Local energies of the spin-½ Ising two-leg ladder with a field along x and a field along z

Each cell n ∈ ℤ has spins aₙ and bₙ of length ½ (ħ = 1), and

H = Σₙ [aᶻₙaᶻₙ₊₁ + bᶻₙbᶻₙ₊₁ + 0.25 aᶻₙbᶻₙ − aˣₙ − bˣₙ − 0.25 (aᶻₙ + bᶻₙ)].

Bound the ground-state energy per cell, e, by Barta's inequality with Jastrow functions.

Bounds are rounded outwards (lower ones down, upper ones and ⟨H⟩ up). Gaps come from the printed bounds.

No off-diagonal element in the z basis is positive. The ground state is then nonnegative, so for any ψ > 0, e is an average of the local energy Hψ/ψ per cell over configurations, and at least its minimum. A pattern lists the sites in the order a₁, b₁, a₂, … and repeats.

For ψ = 1 the local energy is −0.6875 on ↑↑, −0.5625 on ↑↓, −0.1875 on ↓↓, −1.125 on ↑↑↑↓, −1.4375 on ↑↑↓↓, −1.5625 on ↑↓↓↑ and −61/48 on ↑↑↑↓↓↑, and a search of all patterns finds nothing lower than −1.5625.

For ψ = Πₙ u^(aᶻₙ + bᶻₙ) v^(2 aᶻₙbᶻₙ) w^(2 (aᶻₙaᶻₙ₊₁ + bᶻₙbᶻₙ₊₁)) t^(2 bᶻₙaᶻₙ₊₁), lowering aᶻₙ multiplies ψ by u⁻¹ v^(−2bᶻₙ) w^(−2aᶻₙ₋₁ − 2aᶻₙ₊₁) t^(−2bᶻₙ₋₁); lowering bᶻₙ, by u⁻¹ v^(−2aᶻₙ) w^(−2bᶻₙ₋₁ − 2bᶻₙ₊₁) t^(−2aᶻₙ₊₁) (with the values before the move).

pattern | local energy | at u = 22/19, v = 14/15, w = 15/19, t = 25/24
↑↑ | 0.3125 − u⁻¹v⁻¹w⁻²t⁻¹ | −1.1127
↑↓ | 0.4375 − 0.5(u⁻¹vw⁻²t + uvw⁻²t) | −1.1392
↓↓ | 0.8125 − uv⁻¹w⁻²t⁻¹ | −1.0984
↑↑↑↓ | −0.125 − 0.25(u⁻¹v⁻¹w⁻²t + u⁻¹v⁻¹w²t⁻¹ + u⁻¹vw⁻²t⁻¹ + uvw²t) | −1.1358
↑↑↓↓ | −0.4375 − 0.5(u⁻¹v⁻¹w²t + uv⁻¹w²t) | −1.140601
↑↓↓↑ | −0.5625 − 0.5(u⁻¹vw²t⁻¹ + uvw²t⁻¹) | −1.1270

Each piece of the local energy depends on at most five consecutive spins, so a configuration is a path through overlapping words, and the lowest is a cycle. The table shows a few, including the lowest from a search of them all, the pattern ↑↑↓↓, so e ≥ −1.1407.

A matrix-product state of bond dimension 32 gives e ≤ −1.0789. Each row below optimizes one factor for every product of z components of its type. Distances count places in the order above. The factors printed above were simplified, so a row of the same type can do better. A gap is the distance to −1.0789 as a fraction of |e| ≈ 1.0789.

products | factors | e ≥ | gap | some lowest patterns | ⟨H⟩ in ψ | time
one site | 2 | −1.5625 | 45% | ↑↓↓↑ | −0.99999 | 0.01 s
pairs, distance ≤ 1 | 4 | −1.502 | 39% | ↑↑↓↓, ↑↓↓↑ | −1.001 | 0.03 s
pairs, distance ≤ 2 | 6 | −1.133 | 5.0% | ↓↓, ↑↑↑↓, ↑↑↓↑ | −1.0772 | 0.03 s
pairs, distance ≤ 3 | 8 | −1.133 | 5.0% | ↓↓, ↑↑↑↓, ↑↑↓↑ | −1.0767 | 0.01 s
pairs, distance ≤ 4 | 10 | −1.097 | 1.7% | ↑↑↓↓, ↑↑↑↑↓↑↓↓, ↑↑↑↑↓↓↑↓ | −1.07863 | 0.07 s
pairs, distance ≤ 5 | 12 | −1.096 | 1.6% | ↑↑↓↓, ↑↑↑↑↓↑↑↓, ↑↑↑↓↓↑↑↓ | −1.07861 | 0.2 s
pairs, distance ≤ 6 | 14 | −1.090 | 1.0% | ↑↑↓↓, ↑↑↓↑↑↓, ↑↑↑↑↑↓↓↑ | not computed | 0.5 s
degree ≤ 4, distance ≤ 2 | 8 | −1.132 | 4.9% | ↑↑, ↑↓, ↓↑ | −1.0772 | 0.03 s
degree ≤ 4, distance ≤ 3 | 16 | −1.132 | 4.9% | ↑↑, ↑↓, ↓↑ | −1.0767 | 0.02 s

So local energies and that state give −1.090 ≤ e ≤ −1.0789. The lower bound comes from the optimized factors of the row “pairs, distance ≤ 6”, by a separate certificate that is not printed. For comparison, locally translation-invariant density matrices on seven spins give e ≥ −1.0873 (0.4 s), a gap of 0.0084, which is 1.3 times narrower than the 0.0111 of local energies. Altogether, with those density matrices, −1.0873 ≤ e ≤ −1.0789.